Enclosing the natural occupation numbers of HCCI

HCCI is linear, in the order H–C–C′–I along z. It has C–H = 1.07 Å, C–C′ = 1.21 Å and C′–I = 2.01 Å. Ĥ is the Coulomb Hamiltonian of 10 electrons (28 more are frozen) in 8 orbitals: 9σ² 3π⁴ 4π⁴ of Hartree–Fock (RHF) in def2-TZVP (whose core potential replaces a further 28 electrons, not counted in the labels), and the span of their 3 most occupied MP2 natural virtuals. Its rounded integrals define a finite-basis problem, not the continuum one. Energies are in mEh, with totals counted from E(RHF) = −372.921 Eh. The Fock levels are 9σ −579, 3π −461, 4π −366, 10σ 202 and 5π 280. Percentages are uncertified weights of vectors in excitations i → a of the RHF determinant (only the largest are listed).

ψ is the lowest of 326 ¹A₁ states (in C₂v), and n₁ ≥ … ≥ n₈ are the eigenvalues of its spin-summed one-electron density matrix. Given sharp floors L under its energy and β under the next level, bound them from the energies E and occupations of trial states φ: configuration interaction truncated by excitation rank. Bounds are rounded outwards. Widths are taken from the printed bounds; other table entries, intermediate steps and diagnostics use unrounded values.

As an exception, sums of occupations come from their rounded bounds. The margin (±) from Weyl's inequality is rounded up.

The second ¹A₁ level (73% 4π → 5π), rounded down, is β = 258. A verified Cholesky factorization of Ĥ − β plus a rank-one term proves that only ψ lies below it (this step needs the whole matrix, and is not timed below). A converged Temple bound gives L ≈ −85.4001. By Eckart, the angle between φ and ψ has sin²θ ≤ (E − L)/(β − L). Half of any orbital's occupation is a probability, sin²α, and no measurement separates two states by more than their angle, so α moves by at most θ. By min–max this holds for each n_k.

CISD lies 4.6609 above L, so θ ≤ arcsin √(4.6609/343.400) ≈ 0.1168. Its n₆ = 0.0514 has α = 0.1610, so ψ's lies between 2 sin²(0.1610 − θ) and 2 sin²(0.1610 + θ), in [0.003, 0.151]. Its n₅ = 1.9512 has α = 1.4139, so ψ's lies between 2 sin²(1.4139 − θ) and 2 sin²(1.4139 + θ), in [1.853, 1.997]. Weyl's inequality with the trace distance gives only n₆ = 0.0514 ± 0.234, which does not even prove it positive. The last column divides by the uncertified true n₆ = 0.0609.
φ | dimension | ms to find φ | E − L | θ ≤ | true θ (uncertified) | n₅ of φ | of ψ | n₆ of φ | of ψ | width/n₆
RHF | 1 | <0.1 | 85.4 | 0.523 | 0.27 | 2 | [1.502, 2] | 0 | [0, 0.498] | 8.2
CISD | 43 | 0.2 | 4.66 | 0.117 | 0.053 | 1.9512 | [1.853, 1.997] | 0.0514 | [0.003, 0.151] | 2.4
CISDT | 127 | 0.7 | 4.29 | 0.112 | 0.050 | 1.9509 | [1.858, 1.996] | 0.0520 | [0.005, 0.147] | 2.3
CISDTQ | 249 | 3 | 0.0744 | 0.0148 | 0.0054 | 1.9425 | [1.932, 1.952] | 0.0606 | [0.050, 0.072] | 0.36
CISDTQ5 | 308 | 4 | 0.0518 | 0.0123 | 0.0044 | 1.9424 | [1.933, 1.951] | 0.0607 | [0.052, 0.070] | 0.30

With CISDTQ5's θ ≤ 0.0123:
occupation | φ's natural orbital | in φ | α | in ψ
n₁, n₂ | 56% 4π | 1.9956 | 1.5240 | [1.9930, 1.9977]
n₃ | 100% 9σ | 1.9734 | 1.4551 | [1.967, 1.979]
n₄, n₅ | 56% 3π | 1.9424 | 1.4003 | [1.933, 1.951]
n₆, n₇ | 100% 5π | 0.0607 | 0.1751 | [0.052, 0.070]
n₈ | 100% 10σ | 0.0291 | 0.1210 | [0.023, 0.036]

The weak occupations, from n₆ on, add up to [0.127, 0.176], while 10 less the others gives [0.123, 0.181]. Between 0.02 and 1.98, a common rule for choosing active orbitals, lie n₃ to n₈, and provably no others. Lowering L by 0.1 would widen n₆ to [0.047, 0.076], by 1 to [0.028, 0.105] and by 10 to [0, 0.229].

Varying C–C′, with new orbitals, CISDTQ5 gives:
C–C′ | E − L | β − L | θ ≤ | n₅ of φ | of ψ | n₆ of φ | of ψ
1.10 Å | 0.0324 | 406 | 0.00894 | 1.9572 (3π) | [1.951, 1.963] | 0.0459 (5π) | [0.040, 0.052]
1.21 Å | 0.0518 | 343 | 0.0123 | 1.9424 (3π) | [1.933, 1.951] | 0.0607 (5π) | [0.052, 0.070]
1.40 Å | 0.0972 | 262 | 0.0193 | 1.9084 (4π) | [1.891, 1.924] | 0.0949 (5π) | [0.079, 0.112]
1.60 Å | 0.191 | 207 | 0.0304 | 1.8615 (4π) | [1.829, 1.891] | 0.1397 (5π) | [0.110, 0.173]
1.90 Å | 1.38 | 159 | 0.0932 | 1.7532 (4π) | [1.618, 1.863] | 0.2440 (5π) | [0.135, 0.379]